Sum-rule bounds on the Van Vleck susceptibility of HBeNC

HBeNC is linear, in the order H–Be–N–C along z. It has Be–H = 1.32 Å, Be–N = 1.53 Å and N–C = 1.18 Å. Ĥ is the Coulomb Hamiltonian of 8 electrons (10 more are frozen) in 8 orbitals: 1π⁴ 6σ² 7σ² of Hartree–Fock (RHF) in aug-cc-pVDZ, and the 4 virtual combinations spanning their coupled response to a magnetic field along x. Its rounded integrals define a finite-basis problem, not the continuum one. Energies are in Eh, with totals counted from E(RHF) = −107.563 Eh. The Fock levels are 1π −0.510 (67% on N), 6σ −0.494 (44% on H), 7σ −0.484 (74% on C), v₁ 0.164 (49% on C), v₂ 0.255, v₃ 0.639 and v₄ 0.744. Percentages are uncertified weights of orbitals on atoms and, below, of vectors in excitations i → a of the RHF determinant (only the largest are listed).

ψ is the lowest of 480 ¹A₁ states (in C₂v). An excited state n, at ω above it, has strength s = |⟨n|L_x|ψ⟩|², with the electrons' angular momentum taken about the centre of nuclear charge. Bound ξ_xx = ½Σs/ω in atomic units, from the sums m_k = Σsωᵏ, which are expectation values in ψ, and a sharp floor under ω. Bounds are rounded outwards. Widths are taken from the printed bounds; other table entries, intermediate steps and diagnostics use unrounded values.

L_x takes ψ into 444 excited ¹B₂ states, as 36% 6σ → v₁, 33% 7σ → v₂ and 14% 6σ → v₂. The lowest (62% 7σ → v₁) has ω ≥ Δ = 0.346. Both ψ and Δ come from an untimed diagonalization, and are then verified. The sums are m₀ = 16.3621, m₁ = 8.24101, m₂ = 4.76203 and m₃ = 3.24285. Putting every ω at Δ gives Unsöld's ξ_xx ≤ ½m₀/Δ = 8.1811/0.346 ≈ 23.7. The mean is a₁ = m₁/m₀ = 0.50366, so by convexity ξ_xx ≥ 8.1811/0.50366 ≈ 16.2. With the variance b₁² = m₂/m₀ − a₁² ≈ 0.03736, the worst case is a 2×2 matrix with elements a₁, b₁ and a* that has one level at Δ. That needs a* = 0.346 + 0.03736/(0.50366 − 0.346) ≈ 0.5830, so ξ_xx ≤ 8.1811/(0.50366 − 0.03736/0.5830) ≈ 18.7. From m₃ the true element is a₂ ≈ 0.8776, and 8.1811/(0.50366 − 0.03736/0.8776) ≈ 17.74 is a lower bound again. In general the sums through m_2k fix k Lanczos steps, and ξ_xx = ½m₀/(a₁ − b₁²/(a₂ − b₂²/…)). As the derivatives of 1/ω alternate in sign, this is too low when cut off after a_k (Gauss), and too high when closed by the a* that puts a pole at Δ (Radau):
k | a_k | b_k | a* | ξ_xx ≥ | ≤ | width/middle
1 | 0.5037 | 0.1933 | 0.5830 | 16.2 | 18.7 | 14%
2 | 0.8776 | 0.2973 | 0.6461 | 17.74 | 18.06 | 1.8%
3 | 1.460 | 0.6377 | 0.8456 | 17.865 | 17.933 | 0.38%
4 | 1.623 | 0.9135 | 1.419 | 17.893 | 17.916 | 0.13%
5 | 1.950 | 0.7607 | 1.436 | 17.9064 | 17.9123 | 0.033%
6 | 2.354 | 0.9701 | 1.372 | 17.9094 | 17.9112 | 0.010%

The 6 steps take 2 ms. At k = 2, Gauss puts the rounded strengths 13.87 at 0.422 and 2.49 at 0.960, and Radau 7.06 at 0.346, 8.23 at 0.558 and 1.07 at 1.123. The uncertified spectrum's main lines are 3.14 at 0.347 (62% 7σ → v₁), 8.80 at 0.427 (61% 6σ → v₁) and 1.53 at 0.946 (89% 1π → v₄). Radau's pole at Δ gives 56% of its bound, and the real level 25% of ξ_xx. The upper side has 46% of the unrounded slack.

For comparison, coupled Hartree–Fock with all electrons and all of aug-cc-pVDZ gives ξ_xx = 21.4 (uncertified).

Changing Be–N from 1.53 Å, with new orbitals:
Be–N | Δ | m₀ | a₁ | b₁ | ξ_xx at k = 1 | at k = 6
1.30 Å | 0.336 | 14.45 | 0.5012 | 0.201 | [14.4, 16.8] | [16.0408, 16.0432]
1.80 Å | 0.354 | 18.72 | 0.5081 | 0.188 | [18.4, 21.0] | [20.1993, 20.2007]
2.10 Å | 0.361 | 21.45 | 0.5134 | 0.185 | [20.8, 23.6] | [22.8370, 22.8380]
2.40 Å | 0.365 | 24.07 | 0.5197 | 0.183 | [23.1, 26.1] | [25.2749, 25.2758]

So ξ_xx rises at each step from 1.30 Å to 2.40 Å.